Closed walks for free fermions on a graph of seven sites and eleven bonds

Each site has one fermion mode, and the number of particles is free. Enclose the lowest eigenvalue E₀ of
  (a) H = (c₁†c₂ + c₁†c₃ + c₂†c₄ + c₂†c₅ + c₂†c₆ + c₃†c₅ + c₃†c₆ + c₃†c₇ − c₄†c₅ − c₄†c₇ − c₆†c₇ + h.c.) + c₂†c₂ + c₃†c₃
  (b) H = (−c₁†c₂ − c₁†c₃ − c₂†c₄ − c₂†c₅ − c₂†c₆ − c₃†c₅ − c₃†c₆ − c₃†c₇ − c₄†c₅ − c₄†c₇ − c₆†c₇ + h.c.) + c₁†c₁ + c₂†c₂ + c₃†c₃ − c₄†c₄ + c₅†c₅ + c₆†c₆ − c₇†c₇
  (c) H = (−c₁†c₂ − c₁†c₃ − c₂†c₄ − c₂†c₅ + c₂†c₆ + c₃†c₅ − c₃†c₆ − c₃†c₇ + c₄†c₅ − c₄†c₇ + c₆†c₇ + h.c.)

Bounds, including intermediate ones, are rounded outwards (lower ones down, upper ones up). Percentages come from the rounded numbers as printed.

(a) Let T be the one-particle matrix. Filling its negative levels gives E₀ = (tr T − S)/2, with S = tr |T|. S is bounded through the traces of powers of T, which are sums over closed walks. Here tr T = 2. Applied to each site's unit vector, T, T² and T³ give
  site 1: (0, 1, 1, 0, 0, 0, 0), (2, 1, 1, 1, 2, 2, 1), (2, 8, 8, −2, 1, 1, −2)
  site 2 (and 3, in another order): (1, 1, 0, 1, 1, 1, 0), (1, 5, 3, 0, 0, 1, −2), (8, 7, 3, 7, 8, 10, 2)
  site 4 (and 7): (0, 1, 0, 0, −1, 0, −1), (1, 0, −2, 3, 1, 2, 0), (−2, 7, 2, −1, −5, −2, −7)
  site 5 (and 6): (0, 1, 1, −1, 0, 0, 0), (2, 0, 1, 1, 3, 2, 2), (1, 8, 10, −5, 0, −1, −2)
Their squared norms add up to tr T² = 2 + 2·5 + 2·3 + 2·3 = 24, tr T⁴ = 16 + 2·40 + 2·19 + 2·23 = 180 and tr T⁶ = 142 + 2·339 + 2·136 + 2·195 = 1482. By Hölder's inequality, √((tr T²)³/tr T⁴) ≤ S ≤ √(n tr T²) for n sites. That is √(24³/180) ≤ S ≤ √(7·24), or 8.7635 ≤ S ≤ 12.9615.

By the rows' sums of absolute values, every level has a size x between 0 and 5. Sum over the levels a polynomial that is nonnegative there, and whose only odd power is x:
  (2x − 3)²(5 − x)(x + 8) = −4x⁴ + 187x² − 507x + 360, so S ≤ (−4·180 + 187·24 + 360·7)/507 = 2096/169 ≤ 12.4024
  (x² − 4x + 3)²(x² + 8x + 19) = x⁶ − 23x⁴ + 235x² − 384x + 171, so S ≤ (1482 − 23·180 + 235·24 + 171·7)/384 = 1393/128 ≤ 10.8829
  x(2x − 5)²(5 − x)(8x² + 80x + 225) = −32x⁶ + 1300x⁴ − 18125x² + 28125x, so S ≥ (32·1482 − 1300·180 + 18125·24)/28125 ≥ 8.8328
Finally, E₀ = (2 − S)/2.

Hence −4.4415 ≤ E₀ ≤ −3.4164, a gap of 23% of the upper bound's depth below the spectrum's mean (at 1). Numerically (uncertified) E₀ ≈ −4.2433, so the upper bound has 81% of the slack.

(b) Here tr T = 3. Applied to each site's unit vector, T, T² and T³ give
  site 1: (1, −1, −1, 0, 0, 0, 0), (3, −2, −2, 1, 2, 2, 1), (7, −10, −10, −2, 5, 5, −2)
  site 2 (and 3): (−1, 1, 0, −1, −1, −1, 0), (−2, 5, 3, 1, −1, −2, 2), (−10, 9, 6, −7, −10, −12, −4)
  site 4 (and 7): (0, −1, 0, −1, −1, 0, −1), (1, 1, 2, 4, 1, 2, 2), (−2, −7, −4, −8, −6, −3, −10)
  site 5 (and 6): (0, −1, −1, −1, 1, 0, 0), (2, −1, −2, 1, 4, 2, 2), (5, −10, −12, −6, 6, 3, −3)
So tr T² = 3 + 2·5 + 2·4 + 2·4 = 29, tr T⁴ = 27 + 2·48 + 2·31 + 2·34 = 253 and tr T⁶ = 307 + 2·526 + 2·278 + 2·359 = 2633. By Hölder's inequality, √(29³/253) ≤ S ≤ √(7·29), or 9.8183 ≤ S ≤ 14.2479.

Now x ≤ 5:
  (x − 2)²(5 − x)(x + 9) = −x⁴ + 57x² − 196x + 180, so S ≤ (−253 + 57·29 + 180·7)/196 = 95/7 ≤ 13.5715
  (x² − 5x + 5)²(x² + 10x + 30) = x⁶ − 35x⁴ + 575x² − 1250x + 750, so S ≤ (2633 − 35·253 + 575·29 + 750·7)/1250 = 12.5624
  x(x − 3)²(5 − x)(11x² + 121x + 384) = −11x⁶ + 518x⁴ − 9531x² + 17280x, so S ≥ (11·2633 − 518·253 + 9531·29)/17280 ≥ 10.0872
Finally, E₀ = (3 − S)/2.

Hence −4.7812 ≤ E₀ ≤ −3.5436, a gap of 25% of the upper bound's depth below the spectrum's mean (at 3/2). Numerically E₀ ≈ −4.5861, so the upper bound has 84% of the slack.

(c) Here tr T = 0. Applied to each site's unit vector, T, T² and T³ give
  site 1: (0, −1, −1, 0, 0, 0, 0), (2, 0, 0, 1, 0, 0, 1), (0, −3, −3, −1, 1, 1, −1)
  site 2 (and 3): (−1, 0, 0, −1, −1, 1, 0), (0, 4, −1, −1, −1, 0, 2), (−3, 2, −3, −7, −6, 7, 2)
  site 4 (and 7): (0, −1, 0, 0, 1, 0, −1), (1, −1, 2, 3, 1, −2, 0), (−1, −7, 2, 2, 6, −3, −7)
  site 5 (and 6): (0, −1, 1, 1, 0, 0, 0), (0, −1, 0, 1, 3, −2, −2), (1, −6, 7, 6, 2, −3, −3)
So tr T² = 2 + 2·4 + 2·3 + 2·3 = 22, tr T⁴ = 6 + 2·23 + 2·20 + 2·19 = 130 and tr T⁶ = 22 + 2·160 + 2·152 + 2·144 = 934. By Hölder's inequality, √(22³/130) ≤ S ≤ √(7·22), or 9.0502 ≤ S ≤ 12.4097.

Now x ≤ 4:
  (2x − 3)²(4 − x)(x + 7) = −4x⁴ + 139x² − 363x + 252, so S ≤ (−4·130 + 139·22 + 252·7)/363 = 1434/121 ≤ 11.8513
  (x² − 4x + 3)²(x² + 8x + 19) = x⁶ − 23x⁴ + 235x² − 384x + 171, so S ≤ (934 − 23·130 + 235·22 + 171·7)/384 = 1437/128 ≤ 11.2266
  x(2x − 5)²(4 − x)(36x² + 324x + 845) = −144x⁶ + 4504x⁴ − 56325x² + 84500x, so S ≥ (144·934 − 4504·130 + 56325·22)/84500 ≥ 9.3269
Finally, E₀ = −S/2.

Hence −5.6133 ≤ E₀ ≤ −4.6634, a gap of 20% of the upper bound's depth below the spectrum's mean (at 0). Numerically E₀ ≈ −5.2143, so the upper bound has 58% of the slack.